35 particles with the Gaussian core exp(−2r²) in a periodic 3D cell

35 identical classical particles lie in a periodic cell of volume 35, which is a cube. They and their images interact by v(r) = exp(−2r²). Enclose e₀, the least value of the energy per particle e.

Bounds are rounded outwards (lower ones down, upper ones up). Gaps come from the printed bounds.

The edges are 3.271, 3.271, 3.271, and the wave exp(2πik·x) with indices (n₁ n₂ n₃) has k² = q/10.7, where q = n₁² + n₂² + n₃². Take Ewald's split v = s + w with w = v and s = 0, as this Gaussian is wide, and let a hat denote the Fourier transform. Then e = b + ½ Σ s(r) + ½ Σ m ŵ(k). The first sum is over a particle's partners and images, averaged over particles, and the second over k ≠ 0, with m = |Σ exp(2πik·x)|²/1225. The constant is b = [ŵ(0) − w(0)]/2 = 0.48435. Both sums are nonnegative, so e₀ ≥ 0.4843.

A Bravais lattice fits if its reciprocal basis has integer indices with determinant ±35. The best found are:
basis | q | first three r (partners) | ½ Σ m ŵ | e, at most
(3 0 −2) (0 2 −3) (2 3 0) | 13, 13, 13 | 1.078 (6), 1.133 (2), 1.261 (6) | 0.0240 | 0.5084
(3 −1 1) (0 3 −2) (2 −1 −3) | 11, 13, 14 | 1.015 (2), 1.098 (2), 1.133 (2) | 0.0274 | 0.5118
(1 0 3) (3 −1 −1) (2 3 1) | 10, 11, 14 | 0.98 (2), 1.002 (2), 1.145 (4) | 0.0386 | 0.5230
(1 0 3) (1 −3 −1) (3 2 0) | 10, 11, 13 | 0.962 (2), 1.028 (2), 1.082 (2) | 0.0389 | 0.5233
None of 304 numerical descents beats the first.

Following Delsarte and Yudin, move a function g(x) = Σ g_k cos(2πk·x)/35 from the first sum to the second. Both stay nonnegative if g lies below s summed over images and g_k ≥ −ŵ(k), and the bound rises by [g₀ − g(0)]/2. Linear programs find g, and Taylor bounds on boxes prove the inequality. Gaps are relative to the 0.0241 between b and the upper bound. Unused waves have g_k = 0, so their ½ Σ m ŵ is dropped, which is listed for the best trial on the same scale. The relaxed (dual) optimum can give an unused wave an impossible m ≤ −0.002, and the first with k² < 5.5 is named.
q up to | waves | lower bound | gap | dropped | violated | seconds
3 | 26 | no gain | – | 100% | – | 0.06
6 | 80 | no gain | – | 100% | m(2 2 2) = −0.0049 | 0.07
13 | 202 | 0.4874 | 87% | 39% | m(3 2 2) = −0.025 | 0.4
26 | 586 | 0.5061 | 9.5% | under 0.1% | m(3 3 3) = −0.25 | 0.8
38 | 1020 | 0.5063 | 8.7% | under 0.1% | m(6 2 0) = −0.013 | 3.8
52 | 1574 | 0.5063 | 8.7% | under 0.1% | m(7 2 0) = −0.0029 | 4.5
So 0.5063 ≤ e₀ ≤ 0.5084.

Some waves of the best certificate, with m averaged over those related by symmetry (uncertified; 0 means zero within the solvers' tolerance):
indices | number | q | k | ŵ | ŵ + g_k | m, relaxed | m, trial
(1 0 0) | 6 | 1 | 0.306 | 1.24 | 1.13 | 0 | 0
(1 1 0) | 12 | 2 | 0.432 | 0.783 | 0.695 | 0 | 0
(1 1 1) | 8 | 3 | 0.530 | 0.494 | 0.422 | 0 | 0
(2 0 0) | 6 | 4 | 0.611 | 0.311 | 0.254 | 0 | 0
(2 1 0) | 24 | 5 | 0.684 | 0.196 | 0.150 | 0 | 0
(2 1 1) | 24 | 6 | 0.749 | 0.124 | 0.0865 | 0 | 0
(2 2 0) | 12 | 8 | 0.865 | 0.0492 | 0.0266 | 0 | 0
(2 2 1) | 24 | 9 | 0.917 | 0.0310 | 0.0135 | 0 | 0
(3 0 0) | 6 | 9 | 0.917 | 0.0310 | 0.0130 | 0 | 0
(3 1 0) | 24 | 10 | 0.967 | 0.0196 | 0.00582 | 0 | 0
(3 1 1) | 24 | 11 | 1.014 | 0.0123 | 0.0021 | 0 | 0
(2 2 2) | 8 | 12 | 1.059 | 0.00777 | 0.00093 | 0 | 0
(3 2 0) | 24 | 13 | 1.102 | 0.00490 | 0 | 0.15 | 0.25
(3 2 1) | 48 | 14 | 1.144 | 0.00309 | 0 | 0.16 | 0.13
(4 0 0) | 6 | 16 | 1.223 | 0.00123 | 0 | 0.34 | 0
(3 2 2) | 24 | 17 | 1.260 | 0.000775 | 0.00057 | 0 | 0
(4 1 0) | 24 | 17 | 1.260 | 0.000775 | 0 | 0.0049 | 0
(3 3 0) | 12 | 18 | 1.297 | 0.000488 | 0.00025 | 0 | 0
(4 1 1) | 24 | 18 | 1.297 | 0.000488 | 0.00021 | 0 | 0
(5 1 1) | 24 | 27 | 1.589 | 7.69×10⁻⁶ | 8.4×10⁻⁵ | 0 | 0.25
Over all waves, and from unrounded values, the trial's ½ Σ (ŵ + g_k) m is 21% of the gap, with 13% from (5 1 1), and its pairs' s − g is the rest.

The infinite bcc crystal has e = 0.5079. That lies within the enclosure, so no frustration is proved.